Quantum bond vibrations in a C₁₄H₁₀⁺ skeleton with one four-membered ring and two six-membered rings

In a Su–Schrieffer–Heeger model without Coulomb terms, 13 π electrons in all, each of spin ½, move on 14 carbon atoms, bonded along 1–2–3–4–5–6–1, 4–8–9–10–11–12–13–14–9, 5–7–8. The one-electron matrix h has −t on each of the 16 bonds, and each t is the coordinate of its own untruncated oscillator, with the potential (t − 1)²/κ and the quantum ω. In units of an unstrained bond's hopping, κ = 0.8 and ω = 0.2. Enclose the ground energy E, counted from the free oscillators' zero-point energy.

Bounds are rounded outwards (lower ones down, upper ones up), and both terms of a bond's energy are rounded so as to lower it. The tables' gaps come from the printed numbers.

At t = 1, det(x + h) = (x − 1)²(x + 1)²(x¹⁰ − 14x⁸ + 67x⁶ − 129x⁴ + 86x² − 4). The occupied Hückel levels are −2.479, −2.027, −1.535, −1.158, −1.000, −1.000, −0.224, the last singly, which before rounding give −18.621. A Lewis structure that doubles 1–6, 2–3, 4–8, 5–7, 9–14, 10–11, at t = 1.8, gives E ≤ −6·2.8 = −16.8.

At any geometry the electrons' energy is at least −tr|X| − μ, with X = h − μ, and tr|X| ≤ tr(A + XA⁻¹X)/2 for every matrix A > 0. That is quadratic in the t's, so H lies above a set of softened harmonic oscillators. For μ = 0 and a diagonal A, each atom adds −A/2. A bond gains −ct², with c the mean of 1/A on its two atoms, and its ground energy is −c/(1 − κc) + (ω/2)(√(1 − κc) − 1).
A = 2.3, as in McClelland's bound, gives E ≥ −14·1.15 − 16(0.6667 + 0.0193) = −27.076. Better, take A = 2.2 on the ten atoms with two bonds and 2.6 on the four atoms with three bonds:
seven bonds of type 2–2: c = 5/11, 1 − κc = 7/11, energy −0.7143 − 0.0203
six bonds of type 2–3: c = 60/143, 1 − κc = 95/143, energy −0.6316 − 0.0185
three bonds of type 3–3: c = 5/13, 1 − κc = 9/13, energy −0.5556 − 0.0168
So E ≥ −(10·2.2 + 4·2.6)/2 − 7·0.7346 − 6·0.6501 − 3·0.5724 = −26.96.

From above, relaxing the bonds to t = 1 + κp, with p the bond order, moves the levels to −3.51, −3.04, −2.27, −1.70, −1.56, −1.50, −0.46, at an elastic cost of 4.503. From the unrounded levels, that determinant gives E ≤ −23.108, and mixing in states with one phonon and one electron–hole pair gives E ≤ −23.223 (20 ms). The tables give upper minus lower bound relative to the upper bound's gain over Hückel, here 4.602. The choice A = |X|, with μ at the Fermi level, makes the inequality exact at one geometry, but here μ lies on the half-filled level, so |X| is singular. The first two rows are worked above, and the last bound is a separate certificate with a full matrix A.
A | E ≥ | gap
a number | −27.076 | 84%
by number of bonds | −26.96 | 81%
optimized (10 ms) | −23.884 | 14%

The optimized A leaves frequencies of 0.23, 0.55, 0.58, 0.59, 0.64, 0.64, 0.66, 0.68, 0.70, 0.71, 0.77, 0.77, 0.78, 0.79, 0.81, 0.84 times ω. Against the determinant it loses 0.776, 32% of that in the potential's minimum and 68% in zero-point energy, while the phonon admixture gains 0.115. Uncertified:
bonds | relaxed t | mean t in the lower bound
1–2, 11–12, 12–13 | 1.52 | 1.51
1–6 | 1.51 | 1.51
2–3 | 1.49 | 1.50
3–4 | 1.56 | 1.53
4–5 | 1.35 | 1.34
4–8 | 1.23 | 1.25
5–6 | 1.52 | 1.49
5–7 | 1.32 | 1.33
7–8 | 1.51 | 1.48
8–9 | 1.36 | 1.35
9–10, 9–14 | 1.46 | 1.46
10–11, 13–14 | 1.56 | 1.54

one change | range of relaxed t | E ≥, optimized A | E ≤ | gap
ω = 0.03 | as above | −23.416 | −23.127 | 6.4%
ω = 0.3 | as above | −24.140 | −23.273 | 19%
ω = 0.5 | as above | −24.618 | −23.360 | 27%
ω = 1 | as above | −25.696 | −23.534 | 44%
κ = 0.1 | 1.03 to 1.07 | −19.356 | −19.200 | 27%
κ = 0.2 | 1.06 to 1.14 | −20.024 | −19.777 | 21%
κ = 0.3 | 1.09 to 1.21 | −20.679 | −20.354 | 19%
κ = 1.2 | 1.33 to 1.85 | −26.427 | −25.512 | 13%
κ = 1.5 | 1.40 to 2.07 | −28.334 | −27.227 | 13%